Classical spins with Dzyaloshinskii–Moriya and single-ion terms on the triangular lattice, with J₁, D₁ and A

The infinite triangular lattice consists of the integer points (x, y), with metric R² = x² + xy + y². Each site has a classical unit vector S in three dimensions, and each pair of class 1 has the energy J₁ S·S′ + D₁ n·(S×S′). For the separation (x, y) from S to S′, n is the shortest integer vector along (x + y, −x, −y). Each site adds A(S_x + S_y + S_z)².

class | R² | example | pairs per site
1 | 1 | (0,0) to (1,0) | 3

Bound the ground-state energy per site, E₀, for (J₁, D₁, A) = (−1, −1, −2), (4, 1, 3), (−5, −4, −3) and (5, −5, −2).

Decimal bounds are rounded outwards (lower ones down, upper ones up). Gaps come from the printed bounds.

The Luttinger–Tisza method relaxes |S| = 1 on every site to ⟨|S|²⟩ = 1 on average. The energy is then a quadratic form in Fourier modes, so E₀ ≥ min λ(k), where λ is the lowest eigenvalue of Λ = ½ Σ M e^(ik·r), summed over the separations r, with M the matrix of a bond S·MS′ (and twice the single-ion matrix at r = 0). Here k·r = ux + vy. The nonzero upper entries are
Λ(x,x) = Λ(y,y) = Λ(z,z) = J₁(cos u + cos(u−v) + cos v) + A
Λ(x,y) = D₁(i sin(u−v) − i sin v) + A
Λ(x,z) = D₁(i sin u + i sin(u−v)) + A
Λ(y,z) = D₁(i sin u + i sin v) + A

Symmetric points of the zone, with some exact eigenvalues, are:
k₁ = (0°, 0°): 3J₁ (×2), 3J₁ + 3A
k₂ = (180°, 0°): −J₁ (×2), 3A − J₁
k₃ = (−120°, 120°): −3J₁/2 (×2), (6A − 3J₁)/2

For (−1, −1, −2), the largest singular value of M is √3 in class 1, and the single-ion term is at least −6, so term by term E₀ ≥ −3·√3 − 6 ≥ −11.20.
In floating point, λ = −9, −5, −9/2 at the symmetric points. The least found is −9, at k₁. A grid of N steps along each reciprocal period misses at most B(2π/N)²/8, where B sums bounds on Λ's second derivatives in those phases. With B = 10, the grids N = 8, 64, 8192 (refined only where needed, in interval arithmetic) each have the least λ = −9, and so prove E₀ ≥ −9.78, −9.013, −9.0001, in 0.6 s.
Parallel spins along (−1,−1,−1) have energies per site, coupling by coupling, of (−3, 0, −6) and E = −9. So −9.0001 ≤ E₀ ≤ −9. Relative to the size of the upper bound, the gaps were 24% (terms) and 0.0011% (Luttinger–Tisza, all from the grid and rounding).

For (4, 1, 3), the largest singular value of M is √18 in class 1, and the single-ion term is at least 0, so term by term E₀ ≥ −3·√18 ≥ −12.73.
Here λ = 12, −4, −6 at the symmetric points. The least found is −6, at k₃. With B = 22, the grids N = 8, 64, 8192 have the least λ = −5.6759, −5.9940, −6.0000, and so prove E₀ ≥ −7.4, −6.021, −6.0001.
Coplanar spins with periods (1,1), (−1,2), pointing along [−1,1,0] at (0,0); [1,0,−1] at (1,0); [0,−1,1] at (0,1), have energies (−6, 0, 0) and E = −6. So −6.0001 ≤ E₀ ≤ −6. The gaps were 112% (terms) and 0.0017% (Luttinger–Tisza, all from the grid and rounding).

For (−5, −4, −3), the largest singular value of M is √57 in class 1, and the single-ion term is at least −9, so term by term E₀ ≥ −3·√57 − 9 ≥ −31.65.
Here λ = −24, −4, −3/2 at the symmetric points. The least found is −24.9076, at k = (22.1°, −22.1°). With B = 44, the grids N = 8, 64, 8192 have the least λ = −24.8324, −24.9068, −24.90757, and so prove E₀ ≥ −28.3, −24.960, −24.9076, in 0.3 s. The eigenvector there is elliptical, with axis ratio 0.50.
Coplanar spins, optimized in the 10-site cell with periods (1,0), (−5,10) (directions not listed), have energies (−12.59932, −5.33087, −6.41370) and E ≤ −24.3438. So −24.9076 ≤ E₀ ≤ −24.3438. The gaps were 30% (terms) and 2.3% (Luttinger–Tisza).

For (5, −5, −2), the largest singular value of M is √75 in class 1, and the single-ion term is at least −6, so term by term E₀ ≥ −3·√75 − 6 ≥ −31.99.
Here λ = 9, −11, −27/2 at the symmetric points. The least found is −15.8635, at k = (166.7°, 83.4°). With B = 50, the grids N = 8, 64, 8192 have the least λ = −15.6811, −15.8590, −15.8635, and so prove E₀ ≥ −19.6, −15.920, −15.8636. The eigenvector there is elliptical, with axis ratio 0.71.
Coplanar spins, optimized in the 13-site cell with periods (1,1), (−6,7) (directions not listed), have energies (−3.67005, −8.26730, −3.81562) and E ≤ −15.7529. So −15.8636 ≤ E₀ ≤ −15.7529. The gaps were 103% (terms) and 0.70% (Luttinger–Tisza).